Barta's bound for the XXZ model on a polyhedron of 20 triangles and 5 quadrilaterals

For 17 spins 1/2, H = Σ (−SᵢˣSⱼˣ − SᵢʸSⱼʸ + SᵢᶻSⱼᶻ) over 40 bonds: the path 1–2–…–17, 1–3, 1–7, 1–8, 2–4, 2–9, 2–10, 3–5, 3–6, 4–10, 4–11, 5–11, 5–16, 6–17, 7–14, 7–17, 8–13, 8–14, 9–13, 10–12, 11–16, 12–15, 13–15, 14–17, 15–17. Bound the lowest energy E with total Sᶻ = 1/2, and the step from E to the lowest energy with Sᶻ = 3/2.

Bounds are rounded outwards (lower ones down, upper ones up) unless marked “about”. Errors and the step's range come from the printed bounds.

Every exchange element is −1/2, though the graph has odd loops, so E ≥ min Hψ/ψ for any ψ > 0 on the 24,310 configurations with 8 spins down. If a counts antiparallel bonds, ψ = 1 has Hψ/ψ = 10 − a. As a is at most 29 and averages 40×2×8×9/(17×16) = 360/17, −19 ≤ E ≤ −11.176.

Take ψ = tᵃ with t = 1.2. Exchanging an antiparallel bond's spins adds −½t^(the change in a) to the diagonal energy. The worst configuration at each a:
a | configurations | down spins of the worst | Hψ/ψ
29 | 10 | {1,2,4,6,9,12,14,16} | −4.5 − ½(2 + 4t⁻¹ + 2t⁻² + 12t⁻³ + 7t⁻⁴ + 2t⁻⁵) ≥ −13.424
28 | 55 | {1,4,5,6,9,12,14,15} | −4 − ½(2t + 2 + 4t⁻¹ + 8t⁻² + 8t⁻³ + 2t⁻⁴ + 2t⁻⁵) ≥ −13.844
27 | 210 | {1,5,6,9,10,11,14,15} | −3.5 − ½(5 + 10t⁻¹ + 6t⁻² + 6t⁻³) ≥ −13.987
26 | 785 | {1,4,5,7,9,11,14,15} | −3 − ½(3t + 8 + 5t⁻¹ + 4t⁻² + 5t⁻³ + t⁻⁵) ≥ −13.920
25 | 1710 | {2,3,5,7,8,11,12,14} | −2.5 − ½(3t² + 4t + 3 + 6t⁻¹ + 4t⁻² + 3t⁻³ + t⁻⁴ + t⁻⁵) ≥ −13.760
24 | 2415 | {2,5,6,7,8,11,12,13} | −2 − ½(2t³ + 2t² + 4t + 7 + 4t⁻¹ + 3t⁻⁴ + 2t⁻⁵) ≥ −13.860
23 | 3110 | {3,5,7,8,10,11,12,14} | −1.5 − ½(2t³ + 4t² + 4t + 4 + 4t⁻¹ + 2t⁻² + 2t⁻³ + t⁻⁴) ≥ −13.689
22 | 3495 | {2,4,5,7,8,11,13,14} | −1 − ½(2t⁴ + 4t² + 8t + 2 + 2t⁻¹ + 2t⁻² + 2t⁻³) ≥ −13.861
21 | 3160 | {3,4,5,7,8,11,12,14} | −0.5 − ½(t⁴ + 3t³ + 6t² + 2t + 2 + 7t⁻¹) ≥ −13.566
20 | 2900 | {3,4,5,7,8,11,13,14} | −½(4t⁴ + 2t³ + 4t² + 6t + 4t⁻¹) ≥ −14.022
19 | 2440 | {4,5,7,8,10,11,12,14} | 0.5 − ½(t⁵ + 3t⁴ + 2t³ + 4t² + 7t + 2) ≥ −13.663
18 | 1615 | {1,4,7,8,10,11,12,14} | 1 − ½(2t⁵ + 2t⁴ + 4t³ + 6t² + 2t + 2) ≥ −13.538
17 | 990 | {1,3,5,6,7,8,11,12} | 1.5 − ½(2t⁵ + 3t⁴ + 3t³ + 5t² + 3t + 1) ≥ −12.591
16 | 680 | {1,2,4,7,8,10,11,12} | 2 − ½(2t⁵ + 3t⁴ + 4t³ + 5t² + t + t⁻¹) ≥ −11.672
15 | 310 | {1,2,7…12} | 2.5 − ½(2t⁵ + 5t⁴ + 3t³ + 3t² + t + 1) ≥ −11.025
14 | 205 | {1,2,3,4,7,10,11,12} | 3 − ½(6t⁵ + t⁴ + t³ + 4t² + 1 + t⁻¹) ≥ −10.163
13 | 150 | {1,2,3,5…9} | 3.5 − ½(t⁵ + 7t⁴ + 3t³ + t² + 1) ≥ −8.814
12 | 40 | {1…8} | 4 − ½(2t⁵ + 7t⁴ + t³ + t² + t) ≥ −7.930
11 | 10 | {1…6,9,10} | 4.5 − ½(4t⁵ + t⁴ + 4t³ + 2t²) ≥ −6.410
10 | 20 | {2…6,9,10,11} | 5 − ½(8t⁵ + 2t³) ≥ −6.682
So E ≥ −14.022. Raising t worsens the row a = 20, and lowering it a = 27. Numerically, those values of a hold 3.2% and 6.7% of the true state's weight.

For comparison, H is half the sum of the stars of 4 and 5 bonds around every site, with the minima −(4 + 2)/4 and −(5 + 2)/4, so E ≥ ½(−5×1.5 − 12×1.75) = −14.25.

The eigenvector certifies −12.92031 ≤ E ≤ −12.92030. Barta's and Rayleigh's bounds, each optimized, with parameters counted after symmetry and errors relative to that upper end:
  tᵃ (1 parameter): −13.998 (8.3%) and −12.841 (0.61%)
  a factor per bond and site (5 parameters): −13.838 (7.1%) and −12.842 (0.61%)
  + pairs at distance 2 (11 parameters, 0.2 s): −13.469 (4.2%) and −12.909 (0.087%)
  + all pairs (13 parameters, 0.2 s): −13.341 (3.3%) and −12.9129 (0.057%)
Rayleigh's best t is about 1.269, and at its unrounded value Barta's bound is about −16.1.

With 7 spins down, such functions give [−12.72, −12.2561]. So by them alone the step lies between −12.72 + 12.9129 = 0.1929 and −12.2561 + 13.341 = 1.0849. That sector's eigenvector certifies [−12.26511, −12.26510], and the two eigenvectors narrow the difference to [0.65519, 0.65521].